Ground-state bootstrap of a double well coupled to two harmonic modes

On the whole of ℝ³, with ħ = 1, H = ½(p_x² + p_y² + p_z²) + V and
  V = (x² − 1)² − 0.1x + 2(y − x)² + 0.5(z − x/2)².
Bound the ground energy E₀ on both sides.

Bounds, including derived ones, are rounded outwards (lower ones down, upper ones up). Widths and growth factors come from the printed numbers, and keep two significant digits.

Expanded, V = x⁴ + 0.125x² − 4xy − 0.5xz + 2y² + 0.5z² − 0.1x + 1. The partial derivatives of V are
  V_x = 4x³ + 0.25x − 4y − 0.5z − 0.1
  V_y = −4x + 4y
  V_z = −0.5x + z
Stationarity, ⟨[H, O]⟩ = 0, gives
  O = xp_x: ⟨p_x²⟩ = 4⟨x⁴⟩ + 0.25⟨x²⟩ − 4⟨xy⟩ − 0.5⟨xz⟩ − 0.1⟨x⟩
  O = yp_y: ⟨p_y²⟩ = −4⟨xy⟩ + 4⟨y²⟩
  O = zp_z: ⟨p_z²⟩ = −0.5⟨xz⟩ + ⟨z²⟩
  O = p_x: 4⟨x³⟩ + 0.25⟨x⟩ − 4⟨y⟩ − 0.5⟨z⟩ − 0.1 = 0
  O = p_y: −4⟨x⟩ + 4⟨y⟩ = 0
So E₀ = ⟨ε⟩, with ε = 3x⁴ + 0.25x² − 8xy − xz + 4y² + z² − 0.15x + 1.

Every state has ⟨O†O⟩ ≥ 0, and the ground state also has ⟨O†[H, O]⟩ ≥ 0, as O cannot lower its energy. For O = ∂_x + W, with a polynomial W, these are ⟨P⟩ ≥ 0 and ⟨N⟩ ≥ 0, where
  P = xV_x + W² − W_x, N = ½V_xx − 2WV_x + 0.5|∇W|², and likewise in the other variables.

From below:
  O = ∂_x − 0.1 + 1.6x − 1.2y − 0.2z + 0.1x²: P₁ = 4.01x⁴ + 0.32x³ − 0.24x²y − 0.04x²z + 2.79x² − 7.84xy − 1.14xz + 1.44y² + 0.48yz + 0.04z² − 0.62x + 0.24y + 0.04z − 1.59
  O = ∂_y − 0.1 − 1.2x + 1.5y − 0.1z + 0.1x²: P₂ = 0.01x⁴ − 0.24x³ + 0.3x²y − 0.02x²z + 1.42x² − 7.6xy + 0.24xz + 6.25y² − 0.3yz + 0.01z² + 0.24x − 0.3y + 0.02z − 1.49
  O = ∂_z − 0.2x − 0.1y + 0.9z: P₃ = 0.04x² + 0.04xy − 0.86xz + 0.01y² − 0.18yz + 1.81z² − 0.9
  ε − 0.5P₁ − 0.5P₂ − 0.5P₃ = 0.99x⁴ − 0.04x³ − 0.03x²y + 0.03x²z − 1.875x² − 0.3xy − 0.12xz + 0.15y² + 0.07z² + 0.04x + 0.03y − 0.03z + 2.99
This equals 1.87 + vᵀGv, where the positive pivots of G's Gaussian elimination show that it is a sum of squares:
  v = (z, y, x², x, 1), G = [0.07, 0, 0.015, −0.06, −0.015; 0, 0.15, −0.015, −0.15, 0.015; 0.015, −0.015, 0.99, −0.02, −1.04; −0.06, −0.15, −0.02, 0.205, 0.02; −0.015, 0.015, −1.04, 0.02, 1.12], pivots ≈ 0.070, 0.15, 0.99, 0.0031, 0.027
Hence E₀ ≥ 1.87.

Give weight 1 to x and weight 2 to y, z and each momentum. Both conditions, for all O up to a total weight, and stationarity, for products of two such O, form a semidefinite program in the moments. Its least and greatest ⟨H⟩ bound E₀, and its duals are checked exactly. The width between the bounds is relative to the zero-point energy, E₀ − min V ≈ 2.79.

constraints | free moments | lower | upper | width | seconds
⟨V⟩ with position moments only | 13 | −0.1007 | none | — | 0.01
weight 2, without ⟨O†[H, O]⟩ ≥ 0 | 9 | 2.01 | none | — | 0.02
weight 2 (8 operators) | 10 | 2.01 | 2.92 | 0.33 | 0.03
weight 3 (14 operators) | 28 | 2.636 | 2.89 | 0.091 | 0.08
weight 4 (35 operators) | 60 | 2.69388 | 2.6979 | 0.0014 | 0.9
weight 5 (56 operators) | 136 | 2.6942255 | 2.6942390 | 4.8×10⁻⁶ | 6
weight 6 (112 operators) | 221 | 2.69423076 | 2.69423077 | 3.6×10⁻⁹ | 78

Trial states give E₀ ≤ 3.01 (Hartree product) and E₀ ≤ 2.69423092 (24 oscillator states a variable). The bootstrap's upper bound passes the first at weight 2.

With constraints left out at weight 4, each bound's distance from the opposite end of the best interval, [2.69423076, 2.69423077], grows by the factor in brackets:

restriction | lower | upper
no product of two momenta | 2.6895 (×13) | 2.787 (×25)
no O above weight 2 mixes variables | 2.682 (×35) | 2.82 (×34)
⟨O†O⟩ only without momenta | 2.08 (×1800) | 2.790 (×26)
⟨O†[H, O]⟩ ≥ 0 only to weight 3, stationarity kept | 2.640 (×150) | 2.89 (×53)
no O of weight 4 acts on z | 2.6927 (×4.4) | 2.713 (×5.1)

The same constraints bound other means. The further columns are uncertified.

mean of | certified at weight 4 | a loose optimum at weight 2, without ⟨O†[H, O]⟩ ≥ 0 | Hartree product state
x | [0.2102, 0.2183] | 0.012 | 0.72
y | [0.2102, 0.2183] | 0.012 | 0.72
z | [0.1051, 0.1092] | 0.0060 | 0.36
x² | [0.5688, 0.5729] | 1.03 | 0.70
y² | [0.6372, 0.6419] | 1.07 | 0.76
z² | [0.5770, 0.5785] | 0.67 | 0.63
xy | [0.4308, 0.4352] | 0.87 | 0.51
yz | [0.1698, 0.1724] | 0.37 | 0.26
xz | [0.1812, 0.1837] | 0.39 | 0.26

The covariance of x and y is in [0.3831, 0.3911], so they are correlated. The variance of x is at least 0.521, so the dipole sum rule makes its polarizability at least 4 × 0.521² ≥ 1.085. The harmonic approximation min V + ½Σω, with min V ≈ −0.101 and ω ≈ 0.98, 1.56, 3.76, gives 3.049, which is provably too high.